12 repelling beads joined by 11 springs into a tree

Classical beads a to l move in three dimensions. Each of the springs ab, bc, bl, cd, de, dh, di, dj, dk, ef, eg has the energy r²/2, and each of the 66 pairs of beads adds 1/r, r being their distance. Springs can cross. Enclose the lowest energy E₀.

Bounds are rounded outwards (lower ones down, upper ones up), the best c down, and energies in other dimensions up. Unless stated otherwise, gaps come from the printed bounds.

For any w > 0, 1/r ≥ m(w) − wr²/2 with m = (3/2)w^(1/3), and equality at w = 1/r³. Giving each pair a weight w leaves Σ m(w) plus a quadratic form in the positions, with the matrix Ω = L − L(w), where L is the springs' graph Laplacian and L(w) that of the weights. So Ω ⪰ 0 proves E₀ ≥ Σ m(w).

Equal weights. The degrees are 1, 3, 2, 6, 3, 1, 1, 1, 1, 1, 1, 1, and det(λ − L) = λ(λ − 1)⁵(λ⁶ − 17λ⁵ + 103λ⁴ − 273λ³ + 304λ² − 114λ + 12). Its lowest nonzero root, 0.1747, must cover the eigenvalue 12w of L(w), so w = 0.01455 (rounded down) and E₀ ≥ 24.16.

Paths. There are 11, 22, 17, 12, 4 pairs at graph distances D = 1, 2, 3, 4, 5. Try w = c/D³. By Cauchy–Schwarz a pair's r² is at most D times the sum of r² along a shortest path, so it loads each spring there by c/D², shared equally among such paths. The loads, divided by c, are
cd: 1 + 6/4 + 9/9 + 12/16 + 4/25 = 4.41
de: 1 + 7/4 + 11/9 + 4/16 + 4/25 = 4.3822
bc: 1 + 3/4 + 7/9 + 12/16 + 4/25 = 3.4378
dh di dj dk: 1 + 5/4 + 3/9 + 2/16 = 2.7083
ef eg: 1 + 2/4 + 5/9 + 1/16 + 2/25 = 2.1981
ab bl: 1 + 2/4 + 1/9 + 5/16 + 2/25 = 2.0036
Loads up to 1 keep Ω ⪰ 0, so c ≈ 0.2268. The unrounded c gives m ≈ 0.9147, 0.4573, 0.3049, 0.2287, 0.1829 and E₀ ≥ 28.78. Testing Ω directly allows c = 0.3253, for 32.46.

Free weights. E is convex in the Gram matrix of the beads, so its minimum in 11 dimensions is easy to find, and its unrounded distances give the best w, here rounded down.
pairs | D | r | w | m | r in 3D
ab bl | 1 | 1.238 | 0.526 | 1.2108 | 1.24
bc | 1 | 1.614 | 0.237 | 0.9283 | 1.62
cd | 1 | 1.916 | 0.142 | 0.7826 | 1.95
de | 1 | 1.944 | 0.136 | 0.7714 | 1.99
dh di dj dk | 1 | 1.386 | 0.375 | 1.0817 | 1.36
ef eg | 1 | 1.287 | 0.468 | 1.1646 | 1.29
ac cl | 2 | 2.634 | 0.0547 | 0.5694 | 2.64
al | 2 | 1.768 | 0.18 | 0.8469 | 1.76
bd | 2 | 3.529 | 0.0227 | 0.4247 | 3.57
ce | 2 | 3.508 | 0.0231 | 0.4272 | 3.95
ch ci cj ck | 2 | 2.524 | 0.0621 | 0.5940 | 2.37
df dg | 2 | 3.020 | 0.0363 | 0.4967 | 3.08
eh ei ej ek | 2 | 2.550 | 0.0603 | 0.5882 | 2.42
fg | 2 | 1.741 | 0.189 | 0.8608 | 1.71
hi hj hk ij ik jk | 2 | 2.116 | 0.105 | 0.7077 | 1.92–2.73
ad dl | 3 | 4.484 | 0.011 | 0.3336 | 4.53
be | 3 | 5.033 | 0.00784 | 0.2980 | 5.57
bh bi bj bk | 3 | 3.971 | 0.0159 | 0.3772 | 3.81
cf cg | 3 | 4.481 | 0.0111 | 0.3346 | 4.99
fh fi fj fk gh gi gj gk | 3 | 3.495 | 0.0234 | 0.4290 | 3.13–3.61
ae el | 4 | 5.939 | 0.00477 | 0.2525 | 6.50
ah ai aj ak hl il jl kl | 4 | 4.873 | 0.00864 | 0.3078 | 4.54–4.90
bf bg | 4 | 5.934 | 0.00478 | 0.2527 | 6.59
af ag fl gl | 5 | 6.804 | 0.00317 | 0.2203 | 7.51
Ω has the diagonal 0.183, 1.607, 1.218, 4.105, 1.646, 0.191, 0.191, 0.108, 0.108, 0.108, 0.108, 0.183, and exact elimination finds only the positive pivots 0.183, 0.377, 0.179, 0.720, 1.08, 0.001, 0.0005, 0.002, 0.002, 0.001, 0.0005. So E₀ ≥ 36.15. Weights of 14 digits (0.03 s) give 36.17, and with the best of 150 descents in 3D,
36.17 ≤ E₀ ≤ 36.39.

Relative to the upper bound, the gap is 34% with equal weights, 21% with paths, 11% with the best c and 0.60% with free weights. The relaxed optimum spans 7 dimensions (numerically), with Σx² = 61.5, 7.72, 2.24, 2.24, 2.24, 1.56, 1.52 along its principal axes. The trial has Σx² = 74.0, 5.31, 5.14. Of the gap, from unrounded values, 0.3% is the quadratic form Ω, and the tangents lose 99.7%, led by the rows of hi (59.4%), fh (10.6%) and af (4.2%). The best energies found in 1D (43.95) and in 2D (37.19) obey the same bound.